Necessary and sufficient conditions for the well (1 − r)²/(1 + r)⁸ to bind

In the continuum in three dimensions, H = −∇² − g v(r) (ħ = 1, mass ½), with v(r) = (1 − r)²/(1 + r)⁸. For angular momenta ℓ = 0, 1, 2, 3, 4, 7 and 12, bound the coupling at which the first bound state appears.

Bounds and their coefficients are rounded outwards (lower bounds down, sufficient couplings up). The table of lower bounds and the errors come from the printed numbers.

With t = ln r and λ = ℓ + ½, a sector binds exactly when some w(t), which stands for √r times the radial function, has ∫(w′² + λ²w²) dt < g∫q w² dt, where q = r²v. Hölder's inequality and the sharp Sobolev inequality on the line then require g^p I(p) ≥ C(2λ)^(2p−1), with I(p) = ∫q^p dt and C = p^p Γ(p)²/((p − 1)^(p−1) Γ(2p)) (Glaser–Martin–Grosse–Thirring). p = 1 is Bargmann's condition. Below, y = 1 + r.

I(1) = ∫₁^∞ [1/y⁵ − 5/y⁶ + 8/y⁷ − 4/y⁸] dy = 1/4 − 1 + 4/3 − 4/7 = 1/84 ≈ 0.0119048, so g ≥ 168λ
I(2) = ∫₁^∞ [1/y⁹ − 11/y¹⁰ + 51/y¹¹ − 129/y¹² + 192/y¹³ − 168/y¹⁴ + 80/y¹⁵ − 16/y¹⁶] dy = 1/8 − 11/9 + 51/10 − 129/11 + 16 − 168/13 + 40/7 − 16/15 = 17/360360 ≈ 0.0000471750, so g ≥ 336.23λ^(3/2)
I(3) = ∫₁^∞ [1/y¹³ − 17/y¹⁴ + 130/y¹⁵ − 590/y¹⁶ + 1765/y¹⁷ − 3653/y¹⁸ + 5336/y¹⁹ − 5500/y²⁰ + 3920/y²¹ − 1840/y²² + 512/y²³ − 64/y²⁴] dy = 1/12 − 17/13 + 65/7 − 118/3 + 1765/16 − 3653/17 + 2668/9 − 5500/19 + 196 − 1840/21 + 256/11 − 64/23 = 35/152977968 ≈ 2.28791×10⁻⁷, so g ≥ 315.71λ^(5/3)
I(4) = 453/382019981200 ≈ 1.18580×10⁻⁹, so g ≥ 292.40λ^(7/4)
I(6) ≈ 3.47873×10⁻¹⁴, so g ≥ 261.13λ^(11/6)
p → ∞ is Hardy's bound. q peaks at r ≈ 0.219, where dq/dr = −2r(1 − 5r + 2r²)(r − 1)/(1 + r)⁹ vanishes, and q ≤ 0.0060002 gives g ≥ 166.66λ².

The resulting lower bounds on g are:
ℓ | p = 1 | 2 | 3 | 4 | 6 | ∞
0 | 84.0 | 118.8 | 99.4 | 86.9 | 73.2 | 41.6
1 | 252 | 617 | 620 | 594 | 549 | 374
2 | 420 | 1329 | 1453.8 | 1453 | 1400 | 1041
3 | 588 | 2201 | 2547 | 2618.7 | 2596 | 2041
4 | 756 | 3209 | 3872 | 4065 | 4115.4 | 3374
7 | 1260 | 6906 | 9072 | 9938 | 10498 | 9374
12 | 2100 | 14859 | 21255 | 24297 | 26782 | 26040

Martin's s-wave condition is g² ∫v dr ∫r²v dr ≥ 1. Here ∫v dr = 1/5 − 2/3 + 4/7 = 11/105 ≈ 0.104762 and ∫r²v dr = 1/3 − 3/2 + 13/5 − 2 + 4/7 = 1/210 ≈ 0.00476190, so g ≥ 44.

Any trial w gives a sufficient coupling, the left side's integral over the right's. Calogero's has a kink at r = R, and the Sobolev optimizers are smooth.
ℓ = 0: √min(r/R, R/r) with R = 0.2 gives 1/0.0067138, or 149. √sech(ln(r/0.19)) gives (3π/8)/0.00919193, or 128.17.
ℓ = 1: min(r/R, R/r)^(3/2) with R = 0.21 gives 3/0.0034355, or 874. sech(3 ln(r/0.2)/2) gives 4/0.00626682, or 638.3.
ℓ = 2: min(r/R, R/r)^(5/2) with R = 0.21 gives 5/0.0022466, or 2226. sech²(5 ln(r/0.2)/4) gives 8/0.00544580, or 1469.1.
ℓ = 3: min(r/R, R/r)^(7/2) with R = 0.22 gives 7/0.0016533, or 4234. sech³(7 ln(r/0.21)/6) gives (64/5)/0.00486321, or 2632.1.
ℓ = 4: min(r/R, R/r)^(9/2) with R = 0.22 gives 9/0.0013036, or 6904. sech⁵(9 ln(r/0.21)/10) gives (1536/77)/0.00482959, or 4130.4.
ℓ = 7: min(r/R, R/r)^(15/2) with R = 0.22 gives 15/0.00079337, or 18907. sech⁸(15 ln(r/0.21)/16) gives (98304/2431)/0.00380864, or 10617.4.
ℓ = 12: min(r/R, R/r)^(25/2) with R = 0.21 gives 25/0.00047780, or 52324. sech⁸(25 ln(r/0.22)/16) gives (163840/2431)/0.002382752, or 28285.

A validated node count gives the true thresholds, and relative errors are measured from the middle of its interval. The table has them for the better upper bound and for the best finite p above. Its last columns share out the latter's loss, unless that is negligible, between the two inequalities, in the true state (uncertified).
ℓ | between | upper bound's error | p | its error | Hölder's share | Sobolev's
0 | 128.046 and 128.047 | 0.096% | 2 | 7.2% | 70% | 30%
1 | 631.50 and 631.51 | 1.1% | 3 | 1.8% | 64% | 36%
2 | 1463.53 and 1463.54 | 0.38% | 3 | 0.67% | 66% | 34%
3 | 2627.26 and 2627.27 | 0.18% | 4 | 0.33% | 66% | 34%
4 | 4123.71 and 4123.72 | 0.16% | 6 | 0.20% | 60% | 40%
7 | 10611.81 and 10611.82 | 0.053% | 6 | 1.1% | 54% | 46%
12 | 28090.7 and 28090.8 | 0.69% | 6 | 4.7% | 52% | 48%